Two-electron density-matrix bounds for chlorine monoxide (ClO) at 1.9 Å, (9e, 6o)

The bond is stretched from 1.59 to 1.9 Å. H is the Coulomb Hamiltonian of 9 electrons in the 6 natural orbitals of a ²B₁ CASSCF/cc-pVDZ solution, with 8 inner orbitals (6 a₁, 1 b₁, 1 b₂) kept full. This finite model is defined by its integrals in double precision, and its lower bounds say nothing about the continuum.

Orbitals (C2v labels; main atomic weights):
1 (b₂): π; Cl 3p 79%, O 2p 21%
2 (b₂): π*; O 2p 79%, Cl 3p 21%
3 (b₁): Cl 3pπ
4 (a₁): σ; O 2p 51%, Cl 3p 47%
5 (b₁): O 2pπ
6 (a₁): σ*; Cl 3p 49%, O 2p 46%

The determinant Φ with occupations |222210⟩ and unpaired spins up lies at −534.2219 hartree. E is H's lowest doublet eigenvalue, in millihartree (mEh) from there, and −E will be called the correlation energy. How closely does each positivity condition bound E, and what does it forbid?

Energy bounds are rounded outwards (lower ones down, upper ones up). The gaps and percentages that follow come from the printed numbers, and are rounded up where marked ≤ and down where marked ≥.

⟨H⟩ is linear in the one- and two-electron density matrices (the moments), so its minimum under conditions that every state obeys is a lower bound, here certified in interval arithmetic. The minimizing moments are called the optimum. With annihilators a, occupations n = a†a and their total N, ⟨B†B⟩ ≥ 0 for any linear combination B of monomials aa (D), a†a† (Q) or a†a (G). For aaa (T1) or a†aa (T2), the three-electron terms cancel in ⟨B†B + BB†⟩ ≥ 0. With S_z = S = 1/2, the sum rules are ⟨X(N↑ − 5)⟩ = ⟨X(N↓ − 4)⟩ = ⟨XS₊⟩ = 0 for X = 1 or a†a. They fix 10 ↑↑, 20 ↑↓ and 6 ↓↓ electron pairs, and 0, 2 and 1 hole pairs. The 276 distinct moments fill blocks of these sizes.
operators | A₁ | A₂ | B₁ | B₂
D, Q, ΔS_z = 0 | 12 | 8 | 8 | 8
D, Q, ΔS_z = ±1 | 3 | 4 | 4 | 4
G, ΔS_z = 0 | 24 | 16 | 16 | 16
G, ΔS_z = ±1 | 12 | 8 | 8 | 8
T1, ΔS_z = ±1/2 | 22 | 24 | 22 | 22
T1, ΔS_z = ±3/2 | 4 | 8 | 4 | 4
T2, ΔS_z = ±1/2 | 78 | 72 | 78 | 78
T2, ΔS_z = ±3/2 | 22 | 24 | 22 | 22

H couples Φ by V = 198 mEh to a function with occupations |222012⟩ that lies Δ = 674 above it, so those two alone reach about Δ/2 − √(V² + Δ²/4) = −54. Full CI (18 ²B₁ functions) gives a state Ψ with the leading weights |222210⟩ 0.910, |222012⟩ 0.060, |222111⟩ 0.013, |221121⟩ 0.011, |221022⟩ 0.0021, |202212⟩ 0.0015 and occupations 2.000, 1.996, 1.985, 1.850, 1.014, 0.155. Ψ proves E ≤ −66.2560 and is numerically exact, so a lower bound's gap to that is its own slack. Among cheaper upper bounds, CISD (13 functions) gives −64.26, with excitations counted by orbital occupations.

In the ladder, Pauli caps each spin orbital at one electron. An eigenvalue is the least value of a condition's mean square over B with coefficients of norm 1, and the last column has those below −10⁻⁵ of the next two conditions, at each optimum.
conditions | E ≥ | gap | gap over −E | seconds | eigenvalues
D | −5430 | 5363.744 | 8095% | 0.04 | Q −3.4, G −15
D+Pauli | −5349 | 5282.744 | 7973% | 0.03 | Q −1.0, G −6.5
DQ | −159.9 | 93.644 | 141% | 0.05 | G −0.30, T1 −0.30
DG | −101.9 | 35.644 | 54% | 0.07 | Q −0.14, T1 −0.054
DQG | −67.435 | 1.179 | 1.8% | 0.1 | T1 −0.0029, T2 −0.0062
DQG+T1 | −67.193 | 0.937 | 1.4% | 0.3 | T2 −0.0028
DQG+T2 | −66.2561 | 0.0001 | ≤ 0.00016% | 1.2 | –
DQG+T1+T2 | −66.2561 | 0.0001 | ≤ 0.00016% | 1.3 | –

D alone lets orbital 1 [π] hold 3.54 electrons, and Pauli closes 1.5% of the D gap.

The D+Pauli optimum violates Q, for example on orbitals 3 [Cl 3pπ] and 5 [O 2pπ]. For B = a†₃↓a†₅↓, B†B = (1−n₃↓)(1−n₅↓) = 1 − n₃↓ − n₅↓ + n₃↓n₅↓ has the rounded mean 0.000 in Ψ, but −0.985 in that optimum. In all, Q closes 98% of the D+Pauli gap. Imposing this inequality alone gains next to nothing. All of Q on these 2 orbitals gives E ≥ −5218, or 2.5% of the gain from Q.

The DQ optimum violates G, for example on orbitals 3 [Cl 3pπ], 4 [σ], 5 [O 2pπ] and 6 [σ*]. Take B₁ = a†₆↑a₄↑, B₂ = a†₅↓a₃↓ and B₃ = a†₄↓a₆↓.
rounded mean of | Ψ | DQ
B₁†B₁ = n₄↑(1−n₆↑) = n₄↑ − n₄↑n₆↑ | 0.916 | 0.837
B₂†B₂ = n₃↓(1−n₅↓) = n₃↓ − n₃↓n₅↓ | 0.977 | 0.728
B₃†B₃ = (1−n₄↓)n₆↓ = n₆↓ − n₄↓n₆↓ | 0.068 | 0.159
B₁†B₂ = a†₄↑a₆↑a†₅↓a₃↓ = −a†₄↑a†₅↓a₆↑a₃↓ | 0.017 | 0.043
B₁†B₃ = a†₄↑a₆↑a†₄↓a₆↓ = a†₄↑a†₄↓a₆↓a₆↑ | −0.234 | −0.363
B₂†B₃ = a†₃↓a₅↓a†₄↓a₆↓ = a†₃↓a†₄↓a₆↓a₅↓ | −0.061 | −0.316
For B = B₁ + B₂ + 2B₃, the last column gives ⟨B†B⟩ = 0.837 + 0.728 + 4×0.159 + 2×0.043 − 4×0.363 − 4×0.316 = −0.429, against 1.019 in Ψ. In all, G closes 99% of the DQ gap. Imposing this 3×3 block alone gives E ≥ −154.9, or 5.4% of the gain from G. All of G on these 4 orbitals gives E ≥ −154.2, or 6.2% of that gain.

The DG optimum violates Q, for example on orbitals 4 [σ] and 6 [σ*]. For B = a†₄↑a†₆↑, B†B = (1−n₄↑)(1−n₆↑) = 1 − n₄↑ − n₆↑ + n₄↑n₆↑ has the rounded mean 0.000 in Ψ, but −0.055 in that optimum. In all, Q closes 97% of the DG gap. Imposing this inequality alone gives E ≥ −92.9, or 26% of the gain from Q. All of Q on these 2 orbitals gives E ≥ −85.80, or 47% of that gain.

The DQG optimum violates T1, for example on orbitals 2 [π*], 4 [σ] and 6 [σ*]. Take B₁ = a₄↓a₂↓a₂↑ and B₂ = a₆↓a₆↑a₄↓ (braces are anticommutators).
rounded mean of | Ψ | DQG
{B₁†, B₁} = n₂↑n₂↓n₄↓ + (1−n₂↑)(1−n₂↓)(1−n₄↓) = 1 − n₂↑ − n₂↓ − n₄↓ + n₂↑n₂↓ + n₂↑n₄↓ + n₂↓n₄↓ | 0.9206 | 0.8820
{B₂†, B₂} = n₄↓n₆↑n₆↓ + (1−n₄↓)(1−n₆↑)(1−n₆↓) | 0.0024 | 0.0017
{B₁†, B₂} = [n₄↓ + (1−n₄↓)]a†₂↑a†₂↓a₆↓a₆↑ = a†₂↑a†₂↓a₆↓a₆↑ | −0.0376 | −0.0487
In the last column the cross term's size exceeds the Cauchy–Schwarz limit √(0.8820×0.0017) = 0.0387. For B = B₁ + 14B₂, ⟨B†B + BB†⟩ = 0.8820 + 196×0.0017 − 28×0.0487 = −0.1484, against 0.3382 in Ψ. In all, T1 closes 21% of the DQG gap. Imposing this 2×2 block alone gives E ≥ −67.406, or 12% of the gain from T1. All of T1 on these 3 orbitals gives E ≥ −67.386, or 20% of that gain.

The DQG optimum violates T2, for example on orbitals 4 [σ], 5 [O 2pπ] and 6 [σ*]. Take B₁ = a†₅↑a₆↓a₅↓ and B₂ = a†₆↑a₆↓a₄↓.
rounded mean of | Ψ | DQG
{B₁†, B₁} = (1−n₅↑)n₅↓n₆↓ + n₅↑(1−n₅↓)(1−n₆↓) = n₅↑ − n₅↑n₅↓ − n₅↑n₆↓ + n₅↓n₆↓ | 0.9129 | 0.8709
{B₂†, B₂} = n₄↓(1−n₆↑)n₆↓ + (1−n₄↓)n₆↑(1−n₆↓) | 0.0092 | 0.0055
{B₁†, B₂} = −[n₆↓ + (1−n₆↓)]a†₅↓a†₆↑a₅↑a₄↓ = −a†₅↓a†₆↑a₅↑a₄↓ | −0.0900 | −0.0826
In the last column the cross term's size exceeds the Cauchy–Schwarz limit √(0.8709×0.0055) = 0.0692. For B = B₁ + 8B₂, ⟨B†B + BB†⟩ = 0.8709 + 64×0.0055 − 16×0.0826 = −0.0987, against 0.0617 in Ψ. In all, T2 closes 99.99% of the DQG gap. Imposing this 2×2 block alone gives E ≥ −67.325, or 9.3% of the gain from T2. All of T2 on these 3 orbitals gives E ≥ −67.298, or 12% of that gain.

The DQG+T1 optimum violates T2, for example on orbitals 3 [Cl 3pπ], 4 [σ], 5 [O 2pπ] and 6 [σ*]. Take B₁ = a†₆↑a₄↓a₃↓, B₂ = a†₄↑a₆↓a₅↓ and B₃ = a†₄↑a₅↓a₄↓, with {B₁†, B₂} = 0.
rounded mean of | Ψ | DQG+T1
{B₁†, B₁} = n₃↓n₄↓(1−n₆↑) + (1−n₃↓)(1−n₄↓)n₆↑ = n₆↑ + n₃↓n₄↓ − n₃↓n₆↑ − n₄↓n₆↑ | 0.9122 | 0.9082
{B₂†, B₂} = (1−n₄↑)n₅↓n₆↓ + n₄↑(1−n₅↓)(1−n₆↓) | 0.9122 | 0.8804
{B₃†, B₃} = (1−n₄↑)n₄↓n₅↓ + n₄↑(1−n₄↓)(1−n₅↓) | 0.0085 | 0.0079
{B₁†, B₃} = [n₄↓ + (1−n₄↓)]a†₃↓a†₄↑a₆↑a₅↓ = a†₃↓a†₄↑a₆↑a₅↓ | −0.0805 | −0.0849
{B₂†, B₃} = −[(1−n₄↑)n₅↓ − n₄↑(1−n₅↓)]a†₆↓a₄↓ = (n₄↑ − n₅↓)a†₆↓a₄↓ | 0.0352 | 0.0360
For B = 2B₁ − B₂ + 18B₃, the last column gives ⟨B†B + BB†⟩ = 4×0.9082 + 0.8804 + 324×0.0079 − 72×0.0849 − 36×0.0360 = −0.3360, against 0.2518 in Ψ. In all, T2 closes 99.99% of the DQG+T1 gap. Imposing this 3×3 block alone gives E ≥ −67.189, or 0.4% of the gain from T2. All of T2 on these 4 orbitals gives E ≥ −67.074, or 13% of that gain.

The optima's moments, here and above, are uncertified. In this selection, n with no arrow counts both spins, and S is an orbital's spin.
rounded mean of | Ψ | DQG+T1+T2 | DQG+T1 | DQG | DQ
n₁ | 2.000 | 2.000 | 1.996 | 1.995 | 1.997
n₂ | 1.996 | 1.996 | 1.962 | 1.951 | 1.983
n₃ | 1.985 | 1.985 | 1.982 | 1.981 | 1.744
n₄ | 1.850 | 1.850 | 1.850 | 1.851 | 1.683
n₅ | 1.014 | 1.014 | 1.051 | 1.062 | 1.271
n₆ | 0.155 | 0.155 | 0.159 | 0.160 | 0.322
a†₆↑a†₆↓a₄↓a₄↑ | −0.234 | −0.234 | −0.234 | −0.234 | −0.363
a†₆↑a†₆↓a₂↓a₂↑ | −0.038 | −0.038 | −0.046 | −0.049 | −0.061
a†₆↑a†₆↓a₃↓a₃↑ | −0.018 | −0.018 | −0.019 | −0.018 | −0.009
S₄·S₅ | −0.008 | −0.008 | −0.008 | −0.008 | 0.000
S₅·S₆ | −0.006 | −0.006 | −0.005 | −0.005 | 0.002

So −66.2561 ≤ E ≤ −66.2560. CISD provably holds at least 64.26/67.435 ≥ 95.2% of the correlation energy by DQG, and 64.26/66.2561 ≥ 96.9% by DQG+T1+T2.